# A lower bound for every wave function made of electron pairs in fixed orbitals: one C–F σ bond and one lone pair of the cation C[C+](F)F

The cation C₂H₃F₂⁺ (SMILES C[C+](F)F, with its heavy atoms numbered from the left). Bond lengths in Å: C2–F3 1.27. We keep 4 electrons in 5 localized RHF/cc-pVDZ orbitals, and freeze the other 28. Filled in the mean field: 1 = σ(C2–F3), 2 = p(F3). Empty: 3 = σ*(C2–F3), 4 = outer p(F3), 5 = outer σ(C2–F3). Outer orbitals lie beyond the valence shells. Only h_pp and the Coulomb and exchange integrals are kept, as no others matter below.

H = Σ h_pq E_pq + ½ Σ (pq|rs) (E_pq E_rs − δ_qr E_ps), where E_pq = a†_p↑ a_q↑ + a†_p↓ a_q↓. It is defined by these rounded integrals, in units of 10 millihartree, with h_pq = h_qp and (pq|rs) = (qp|rs) = (rs|pq). Any others are zero.
h11 = −404, h22 = −327, h33 = −226, h44 = −124, h55 = −64
(11|11) = 97, (11|22) = 75, (11|33) = 77, (11|44) = 63, (11|55) = 67, (22|22) = 83, (22|33) = 61, (22|44) = 69, (22|55) = 62, (33|33) = 69, (33|44) = 53, (33|55) = 56, (44|44) = 62, (44|55) = 54, (55|55) = 57
(12|12) = 8, (13|13) = 19, (14|14) = 3, (15|15) = 9, (23|23) = 3, (24|24) = 15, (25|25) = 2, (34|34) = 3, (35|35) = 10, (45|45) = 2

Proved bounds are rounded outwards, the gaps between them come from the printed numbers, and a number after “at most” is rounded up. Means, estimates and other approximate numbers below are rounded one at a time, so a list of them can miss its exact total in the last digit, and one that shows as zero may just be small.

Let E be the lowest energy of 4 electrons among states in which each of these orbitals is either empty or doubly occupied (seniority zero). They include perfect pairing, the antisymmetrized geminal power and pair coupled cluster in these orbitals, so a lower bound on E limits the expectation value of H in any of those wave functions.

## Pairs as hard-core bosons

Let b_p = a_p↓ a_p↑ and N_p = b_p†b_p, which is 0 or 1. The b of different orbitals commute, and b_p b_p† = 1 − N_p. On these states
H = Σ_p (2 h_pp + (pp|pp)) N_p + Σ_{p<q} (4 (pp|qq) − 2 K_pq) N_p N_q + Σ_{p<q} K_pq (b_p†b_q + b_q†b_p),
with K_pq = (pq|pq). Count departures from the mean-field state Φ by x_i = 1 − N_i for its filled orbitals and x_a = N_a for its empty ones. Then the first two sums are
D = −998 + 427 x1 + 287 x2 + 125 x3 + 306 x4 + 423 x5 + 284 x1x2 − 270 x1x3 − 246 x1x4 − 250 x1x5 − 238 x2x3 − 246 x2x4 − 244 x2x5 + 206 x3x4 + 204 x3x5 + 212 x4x5

## A trial state

Moving a pair from i to a raises D by some Δ. If that were the only excitation, it would have the amplitude −t, with t = K/(Δ/2 + √(Δ²/4 + K²)), and would lower the energy by K t. These are the main ones.

| i → a | K | Δ | t | K t |
| --- | --- | --- | --- | --- |
| 1 → 3 | 19 | 282 | 0.067 | 1.27 |
| 1 → 4 | 3 | 487 | 0.006 | 0.02 |
| 1 → 5 | 9 | 600 | 0.014997 | 0.13 |
| 2 → 3 | 3 | 174 | 0.017 | 0.05 |
| 2 → 4 | 15 | 347 | 0.043 | 0.65 |
| 2 → 5 | 2 | 466 | 0.004 | 0.01 |

Tuning the amplitudes numerically for the lowest energy gives
ψ = exp(−0.07 b3†b1 − 0.01 b5†b1 − 0.01 b3†b2 − 0.04 b4†b2) Φ.
Summing exactly over its 8 configurations gives ⟨x⟩ ≈ (0.005, 0.002, 0.005, 0.002, 0.000). D has the mean −995.99 and the hops −4.05, both rounded up, so E ≤ −1000.04.

## A nearly linear bound on D

The squares will need a positive multiple of each x, so first get rid of most of D's products. They are large, but they are nearly those of the square of the total charge. With y_i = −x_i and y_a = x_a, the sum Σ y is zero, so we may subtract (Σ λ_p y_p)(Σ y). That takes λ_p + λ_q from the coefficient of each y_p y_q, and λ_p from that of x_p, as x² = x. If every y_p y_q had the same coefficient, taking each λ to be half of it would remove them all. In general we tune the λ numerically for the best final bound, together with the bounds on the products that remain. That tuning allows the square of any combination of the b, or of the b†, and not only the simpler squares in the next section. Tuning the λ, with general squares and nothing rounded, reaches a lower bound of about −1000.09 (computed, not proved). With
λ = (145, 139, 99, 107, 105),
D = −998 + 282 x1 + 148 x2 + 26 x3 + 199 x4 + 318 x5 − 26 x1x3 + 6 x1x4
Keep each positive product k_ia x_i x_a whose filled and empty orbitals are joined by a hop, and drop the other positive products. Bound each negative one by its own x, using x_p (1 − x_q) ≥ 0:
−26 x1x3 ≥ −26 x1
That leaves
D ≥ −998 + 256 x1 + 148 x2 + 26 x3 + 199 x4 + 318 x5 + 6 x1x4

## Squares that vanish to first order

To first order in its amplitudes, a state like ψ is annihilated by B_i = b_i† + Σ_a t_ia b_a† and by B_a = b_a + Σ_i t_ia b_i. Subtract Σ z_p B_p†B_p from H. Subtract the square of b_i†b_a + t_ia too, with the weight k_ia, which uses up a kept product and costs k_ia t_ia². That removes the hop between i and a exactly if t_ia = K_ia/(z_i + z_a + k_ia). The squares of the B also contain z_p x_p + r_p (1 − x_p), where r_p = Σ_q z_q t_pq², which we round up, and the r are what lowers the bound. A hop c between two filled or two empty orbitals becomes a square when |c| (x_p + x_q) is added, so that is taken from the x too. The z should be as large as all this allows. Subtracting μ Σ y trades the filled orbitals' coefficients against the empty ones'. The numerically tuned value μ = −63 leaves room for
z = (185.6, 77.7, 77.3, 257.3, 369.2)
B1 = b1† + (19/262.9) b3† + (3/448.9) b4† + (9/554.8) b5†
B2 = b2† + (3/155) b3† + (15/335) b4† + (2/446.9) b5†
B3 = b3 + (19/262.9) b1 + (3/155) b2
B4 = b4 + (3/448.9) b1 + (15/335) b2
B5 = b5 + (9/554.8) b1 + (2/446.9) b2

The squares' cross terms also change the hops between two filled or two empty orbitals, to c = K_pq − Σ_s z_s t_ps t_qs. The table below adds up their unrounded sizes for each orbital, and rounds up. The c are about
7.79 for 1–2, 2.84 for 3–4, 9.78 for 3–5, 1.96 for 4–5

| orbital | coefficient of x, with μ | z | r | sizes of its leftover hops | what is left |
| --- | --- | --- | --- | --- | --- |
| 1 | 193 | 185.6 | 0.513 | 7.79 | 0.123 |
| 2 | 85 | 77.7 | 0.553 | 7.79 | 0.063 |
| 3 | 89 | 77.3 | 0.999 | 12.62 | 0.079 |
| 4 | 262 | 257.3 | 0.165 | 4.81 | 0.055 |
| 5 | 381 | 369.2 | 0.051 | 11.74 | 0.111 |

No leftover is negative. The terms k t² add up to at most 0.001. Hence E ≥ −998 − 0.513 − 0.553 − 0.999 − 0.165 − 0.051 − 0.001 = −1000.282.

The lower bound is at most 0.25 below the upper bound. Evaluating each nonnegative part in ψ shows where that slack lies.

| part | slack |
| --- | --- |
| the squares for the filled orbitals | 0.03 |
| the squares for the empty orbitals | 0.05 |
| the squares for the leftover hops | 0.15 |
| the squares of the b_i†b_a + t | 0.00 |
| the products that were dropped or bounded | 0.00 |
| the leftover terms in x, and rounding | 0.01 |
| rounding of the total and of the rows above | 0.01 |

## Putting the other hops to work

A hop K between two filled or two empty orbitals was paid for by the plain square of b_p + b_q or its adjoint, which doesn't vanish on ψ. Use the square of B_p + B_q instead. It pays for part of the main hops as well, and should win back up to about K Σ_s (t_ps + t_qs)².

| hop | K | estimated gain |
| --- | --- | --- |
| 1–2 | 8 | 0.09 |
| 3–4 | 3 | 0.03 |
| 3–5 | 10 | 0.08 |
| 4–5 | 2 | 0.01 |

Do this for 1–2, 3–4, 3–5 and 4–5. So subtract Σ Z_pq B_p†B_q, where the matrix Z has z on its diagonal and these K off it, and is positive definite. The amplitudes must now solve Σ_j Z_ij t_ja + Σ_b t_ib Z_ba + k_ia t_ia = K_ia, and r_p = Σ t_pq Z_qs t_sp. With μ = −61, take
z = (195.2, 87.3, 87.5, 259.9, 378.7)
B1 = b1† + 0.0663 b3† + 0.0053 b4† + 0.0145 b5†
B2 = b2† + 0.0132 b3† + 0.0429 b4† + 0.0036 b5†
B3 = b3 + 0.0663 b1 + 0.0132 b2
B4 = b4 + 0.0053 b1 + 0.0429 b2
B5 = b5 + 0.0145 b1 + 0.0036 b2

The squares' cross terms also change the hops between two filled or two empty orbitals, to c = K_pq − Z_pq − Σ t_ps Z_su t_uq. The table below adds up their unrounded sizes for each orbital, and rounds up. The c are about
−0.17 for 1–2, −0.14 for 3–4, −0.20 for 3–5, −0.03 for 4–5

| orbital | coefficient of x, with μ | z | r | sizes of its leftover hops | what is left |
| --- | --- | --- | --- | --- | --- |
| 1 | 195 | 195.2 | 0.494 | 0.17 | 0.124 |
| 2 | 87 | 87.3 | 0.504 | 0.17 | 0.034 |
| 3 | 87 | 87.5 | 0.888 | 0.34 | 0.048 |
| 4 | 260 | 259.9 | 0.17 | 0.18 | 0.09 |
| 5 | 379 | 378.7 | 0.044 | 0.23 | 0.114 |

No leftover is negative. Rounding the amplitudes leaves hops between filled and empty orbitals whose sizes add up to at most 0.079. The terms k t² add up to at most 0.001. Hence E ≥ −998 − 0.494 − 0.504 − 0.888 − 0.17 − 0.044 − 0.079 − 0.001 = −1000.18.

The lower bound is at most 0.14 below the upper bound. Evaluating each nonnegative part in ψ shows where that slack lies.

| part | slack |
| --- | --- |
| the squares for the filled orbitals | 0.02 |
| the squares for the empty orbitals | 0.02 |
| the squares for the leftover hops | 0.00 |
| the squares of the b_i†b_a + t | 0.00 |
| the products that were dropped or bounded | 0.00 |
| the leftover terms in x, and rounding | 0.08 |
| rounding of the total and of the rows above | 0.02 |

## Result

So −1000.18 ≤ E ≤ −1000.04 is proved for this Hamiltonian. The window is 0.14 wide (about 1.4 millihartree), against the 2.04 by which the upper bound lies below the mean-field determinant. Diagonalizing in floating point gives E ≈ −1000.09, which isn't part of the proof.

# The same method for H₇⁻ on a cubic lattice with spacing 0.80 Å

H₇⁻, on the sites (0,1,0), (0,1,1), (1,0,1), (1,1,1), (2,0,1), (2,1,1), (3,1,1) of a cubic lattice with spacing 0.80 Å. We keep all 8 electrons, in 7 delocalized RHF/STO-6G orbitals, named by their main parts. Filled in the mean field: 1 = s(H1) + s(H2) + s(H3) + s(H4) + s(H5) + s(H6) + s(H7), 2 = s(H1) + s(H2) − s(H5) − s(H6) − s(H7), 3 = s(H1) − s(H3) − s(H5) + s(H6) + s(H7), 4 = s(H1) − s(H4) + s(H5) − s(H6) + s(H7). Empty: 5 = s(H1) − s(H2) − s(H3) + s(H6) − s(H7), 6 = s(H2) − s(H3) + s(H5) − s(H7), 7 = s(H2) + s(H3) − s(H4) − s(H5) + s(H6) − s(H7). Only h_pp and the Coulomb and exchange integrals are kept, as no others matter below.

H = Σ h_pq E_pq + ½ Σ (pq|rs) (E_pq E_rs − δ_qr E_ps), where E_pq = a†_p↑ a_q↑ + a†_p↓ a_q↓. It is defined by these rounded integrals, in millihartree, with h_pq = h_qp and (pq|rs) = (qp|rs) = (rs|pq). Any others are zero.
h11 = −3578, h22 = −3000, h33 = −2763, h44 = −2658, h55 = −2263, h66 = −2240, h77 = −1924
(11|11) = 526, (11|22) = 438, (11|33) = 459, (11|44) = 484, (11|55) = 437, (11|66) = 490, (11|77) = 551, (22|22) = 464, (22|33) = 407, (22|44) = 440, (22|55) = 457, (22|66) = 430, (22|77) = 461, (33|33) = 499, (33|44) = 412, (33|55) = 399, (33|66) = 488, (33|77) = 467, (44|44) = 516, (44|55) = 445, (44|66) = 435, (44|77) = 526, (55|55) = 482, (55|66) = 422, (55|77) = 464, (66|66) = 563, (66|77) = 473, (77|77) = 676
(12|12) = 113, (13|13) = 91, (14|14) = 91, (15|15) = 56, (16|16) = 60, (17|17) = 65, (23|23) = 87, (24|24) = 77, (25|25) = 89, (26|26) = 66, (27|27) = 56, (34|34) = 50, (35|35) = 60, (36|36) = 107, (37|37) = 42, (45|45) = 84, (46|46) = 44, (47|47) = 103, (56|56) = 91, (57|57) = 80, (67|67) = 52

Let E be the lowest energy of 8 electrons among states in which each of these orbitals is either empty or doubly occupied (seniority zero).

## Pairs as hard-core bosons

On these states
H = Σ_p (2 h_pp + (pp|pp)) N_p + Σ_{p<q} (4 (pp|qq) − 2 K_pq) N_p N_q + Σ_{p<q} K_pq (b_p†b_q + b_q†b_p),
with K_pq = (pq|pq). Count departures from the mean-field state Φ by x_i = 1 − N_i for its filled orbitals and x_a = N_a for its empty ones. Then the first two sums are
D = −12451 + 1696 x1 + 950 x2 + 371 x3 − 108 x4 + 2330 x5 + 2901 x6 + 4316 x7 + 1526 x1x2 + 1654 x1x3 + 1754 x1x4 − 1636 x1x5 − 1840 x1x6 − 2074 x1x7 + 1454 x2x3 + 1606 x2x4 − 1650 x2x5 − 1588 x2x6 − 1732 x2x7 + 1548 x3x4 − 1476 x3x5 − 1738 x3x6 − 1784 x3x7 − 1612 x4x5 − 1652 x4x6 − 1898 x4x7 + 1506 x5x6 + 1696 x5x7 + 1788 x6x7

## A trial state

Of the twelve excitations with a nonzero K, we keep only the ten with the largest t.

| i → a | K | Δ | t | K t |
| --- | --- | --- | --- | --- |
| 1 → 5 | 56 | 2390 | 0.023 | 1.3 |
| 1 → 6 | 60 | 2757 | 0.022 | 1.3 |
| 1 → 7 | 65 | 3938 | 0.017 | 1.1 |
| 2 → 5 | 89 | 1630 | 0.054 | 4.8 |
| 2 → 6 | 66 | 2263 | 0.029 | 1.9 |
| 3 → 5 | 60 | 1225 | 0.049 | 2.9 |
| 3 → 6 | 107 | 1534 | 0.069 | 7.4 |
| 4 → 5 | 84 | 610 | 0.1352 | 11.4 |
| 4 → 6 | 44 | 1141 | 0.039 | 1.7 |
| 4 → 7 | 103 | 2310 | 0.045 | 4.6 |

Tuning the amplitudes numerically for the lowest energy gives
ψ = exp(−0.01 b5†b1 − 0.02 b6†b1 − 0.02 b7†b1 − 0.04 b5†b2 − 0.02 b6†b2 − 0.04 b5†b3 − 0.06 b6†b3 − 0.12 b5†b4 − 0.02 b6†b4 − 0.04 b7†b4) Φ.
Summing exactly over its 31 configurations gives ⟨x⟩ ≈ (0.001, 0.002, 0.005, 0.016, 0.017, 0.005, 0.002). D has the mean −12424.47 and the hops −58.29, both rounded up, so E ≤ −12482.7.

## A nearly linear bound on D

With y_i = −x_i and y_a = x_a, the sum Σ y is zero, so we may subtract (Σ λ_p y_p)(Σ y). Tuning the λ, with general squares and nothing rounded, reaches a lower bound of about −12485.7 (computed, not proved). With
λ = (915, 757, 709, 839, 721, 813, 975),
D = −12451 + 781 x1 + 193 x2 − 338 x3 − 947 x4 + 1609 x5 + 2088 x6 + 3341 x7 − 146 x1x2 + 30 x1x3 − 112 x1x6 − 184 x1x7 − 12 x2x3 + 10 x2x4 − 172 x2x5 − 18 x2x6 − 46 x3x5 − 216 x3x6 − 100 x3x7 − 52 x4x5 − 84 x4x7 − 28 x5x6
Drop the positive products. Bound each negative one by its own x, using x_p (1 − x_q) ≥ 0:
−146 x1x2 ≥ −146 x1, −112 x1x6 ≥ −112 x1, −184 x1x7 ≥ −184 x1, −12 x2x3 ≥ −12 x2, −172 x2x5 ≥ −172 x2, −18 x2x6 ≥ −18 x2, −46 x3x5 ≥ −46 x3, −216 x3x6 ≥ −156 x3 − 60 x6, −100 x3x7 ≥ −100 x7, −52 x4x5 ≥ −52 x4, −84 x4x7 ≥ −84 x7, −28 x5x6 ≥ −28 x6
That leaves
D ≥ −12451 + 339 x1 − 9 x2 − 540 x3 − 999 x4 + 1609 x5 + 2000 x6 + 3157 x7

## Squares that vanish to first order

Subtract Σ z_p B_p†B_p from H. That removes the hop between i and a exactly if t_ia = K_ia/(z_i + z_a). The numerically tuned value μ = 1328 leaves room for
z = (1382, 1056, 581, 149, 150, 552, 1707)
B1 = b1† + (56/1532) b5† + (60/1934) b6† + (65/3089) b7†
B2 = b2† + (89/1206) b5† + (66/1608) b6† + (56/2763) b7†
B3 = b3† + (60/731) b5† + (107/1133) b6† + (42/2288) b7†
B4 = b4† + (84/299) b5† + (44/701) b6† + (103/1856) b7†
B5 = b5 + (56/1532) b1 + (89/1206) b2 + (60/731) b3 + (84/299) b4
B6 = b6 + (60/1934) b1 + (66/1608) b2 + (107/1133) b3 + (44/701) b4
B7 = b7 + (65/3089) b1 + (56/2763) b2 + (42/2288) b3 + (103/1856) b4

The squares' cross terms also change the hops between two filled or two empty orbitals, to c = K_pq − Σ_s z_s t_ps t_qs. The table below adds up their unrounded sizes for each orbital, and rounds up. The c are about
111.2 for 1–2, 88.3 for 1–3, 86.4 for 1–4, 83.3 for 2–3, 70.5 for 2–4, 41.5 for 3–4, 79.1 for 5–6, 74.2 for 5–7, 48.7 for 6–7

| orbital | coefficient of x, with μ | z | r | sizes of its leftover hops | what is left |
| --- | --- | --- | --- | --- | --- |
| 1 | 1667 | 1382 | 1.49 | 285.9 | 0.59 |
| 2 | 1319 | 1056 | 2.45 | 265.1 | 0.35 |
| 3 | 788 | 581 | 6.51 | 213.2 | 0.31 |
| 4 | 329 | 149 | 19.28 | 198.5 | 0.78 |
| 5 | 281 | 150 | 23.28 | 153.3 | 0.98 |
| 6 | 672 | 552 | 8.88 | 127.8 | 1.08 |
| 7 | 1829 | 1707 | 1.71 | 122.9 | 0.81 |

No leftover is negative. Hence E ≥ −12451 − 1.49 − 2.45 − 6.51 − 19.28 − 23.28 − 8.88 − 1.71 = −12514.6.

The lower bound is at most 31.9 below the upper bound.

| part | slack |
| --- | --- |
| the squares for the filled orbitals | 9.4 |
| the squares for the empty orbitals | 8.2 |
| the squares for the leftover hops | 12.9 |
| the products that were dropped or bounded | 1.3 |
| the leftover terms in x, and rounding | 0.1 |

## Putting the other hops to work

A hop K between two filled or two empty orbitals was paid for by the plain square of b_p + b_q or its adjoint, which doesn't vanish on ψ. Use the square of B_p + B_q instead.

| hop | K | estimated gain |
| --- | --- | --- |
| 1–2 | 113 | 2.2 |
| 1–3 | 91 | 2.9 |
| 1–4 | 91 | 10.5 |
| 2–3 | 87 | 3.8 |
| 2–4 | 77 | 11.0 |
| 3–4 | 50 | 8.1 |
| 5–6 | 91 | 15.2 |
| 5–7 | 80 | 10.8 |
| 6–7 | 52 | 1.7 |

Do this for 1–2, 1–3, 1–4, 2–3, 2–4, 3–4, 5–6, 5–7 and 6–7. So subtract Σ Z_pq B_p†B_q, where the matrix Z has z on its diagonal and these K off it, and is positive definite. The amplitudes must now solve Σ_j Z_ij t_ja + Σ_b t_ib Z_ba = K_ia, and r_p = Σ t_pq Z_qs t_sp. With μ = 1305, take
z = (1638, 1289, 760, 303, 303, 691, 1846)
B1 = b1† + 0.0173 b5† + 0.0199 b6† + 0.0161 b7†
B2 = b2† + 0.0446 b5† + 0.0259 b6† + 0.0144 b7†
B3 = b3† + 0.0391 b5† + 0.0672 b6† + 0.0117 b7†
B4 = b4† + 0.118 b5† + 0.0241 b6† + 0.0415 b7†
B5 = b5 + 0.0173 b1 + 0.0446 b2 + 0.0391 b3 + 0.118 b4
B6 = b6 + 0.0199 b1 + 0.0259 b2 + 0.0672 b3 + 0.0241 b4
B7 = b7 + 0.0161 b1 + 0.0144 b2 + 0.0117 b3 + 0.0415 b4

The squares' cross terms also change the hops between two filled or two empty orbitals, to c = K_pq − Z_pq − Σ t_ps Z_su t_uq. The table below adds up their unrounded sizes for each orbital, and rounds up. The c are about
−1.3 for 1–2, −1.8 for 1–3, −2.7 for 1–4, −2.6 for 2–3, −3.9 for 2–4, −4.6 for 3–4, −6.6 for 5–6, −4.1 for 5–7, −2.6 for 6–7

| orbital | coefficient of x, with μ | z | r | sizes of its leftover hops | what is left |
| --- | --- | --- | --- | --- | --- |
| 1 | 1644 | 1638 | 0.99 | 5.8 | 1.19 |
| 2 | 1296 | 1289 | 1.81 | 7.7 | 1.11 |
| 3 | 765 | 760 | 4.47 | 9 | 0.47 |
| 4 | 306 | 303 | 9.21 | 11.2 | 1.01 |
| 5 | 304 | 303 | 10.68 | 10.7 | 0.98 |
| 6 | 695 | 691 | 6.13 | 9.2 | 0.93 |
| 7 | 1852 | 1846 | 1.7 | 6.7 | 1 |

No leftover is negative. Rounding the amplitudes leaves hops between filled and empty orbitals whose sizes add up to at most 0.47. Hence E ≥ −12451 − 0.99 − 1.81 − 4.47 − 9.21 − 10.68 − 6.13 − 1.7 − 0.47 = −12486.46.

The lower bound is at most 3.8 below the upper bound.

| part | slack |
| --- | --- |
| the squares for the filled orbitals | 0.7 |
| the squares for the empty orbitals | 0.9 |
| the squares for the leftover hops | 0.2 |
| the products that were dropped or bounded | 1.3 |
| the leftover terms in x, and rounding | 0.5 |
| rounding of the total and of the rows above | 0.2 |

## Testing a natural-orbital functional

Piris's functional PNOF7 prescribes the means of x_p x_q and b_p†b_q directly, without a wave function. Pair the orbitals as 3–6 and 4–5, and let φ_p = √(⟨x_p⟩(1 − ⟨x_p⟩)). The two orbitals of a pair are excited together, with ⟨b_i†b_a⟩ = −φ_i. Orbitals of different pairs are excited independently, and yet have ⟨b_p†b_q⟩ = −φ_p φ_q. With ⟨x⟩ = 0.009 and 0.028 for the pairs, which is near its minimum, and 0 for any other orbital, its energy is about −12475.7. That is above the proved bound, so this test doesn't rule these means out. We paired only orbitals whose t in the first table is over 0.05, and more pairs could lower that energy.

## Result

So, rounding outwards, −12486.5 ≤ E ≤ −12482.7 is proved for this Hamiltonian. The window is 3.8 millihartree wide, against the 31.7 by which the upper bound lies below the mean-field determinant. Diagonalizing in floating point gives E ≈ −12484.0, which isn't part of the proof.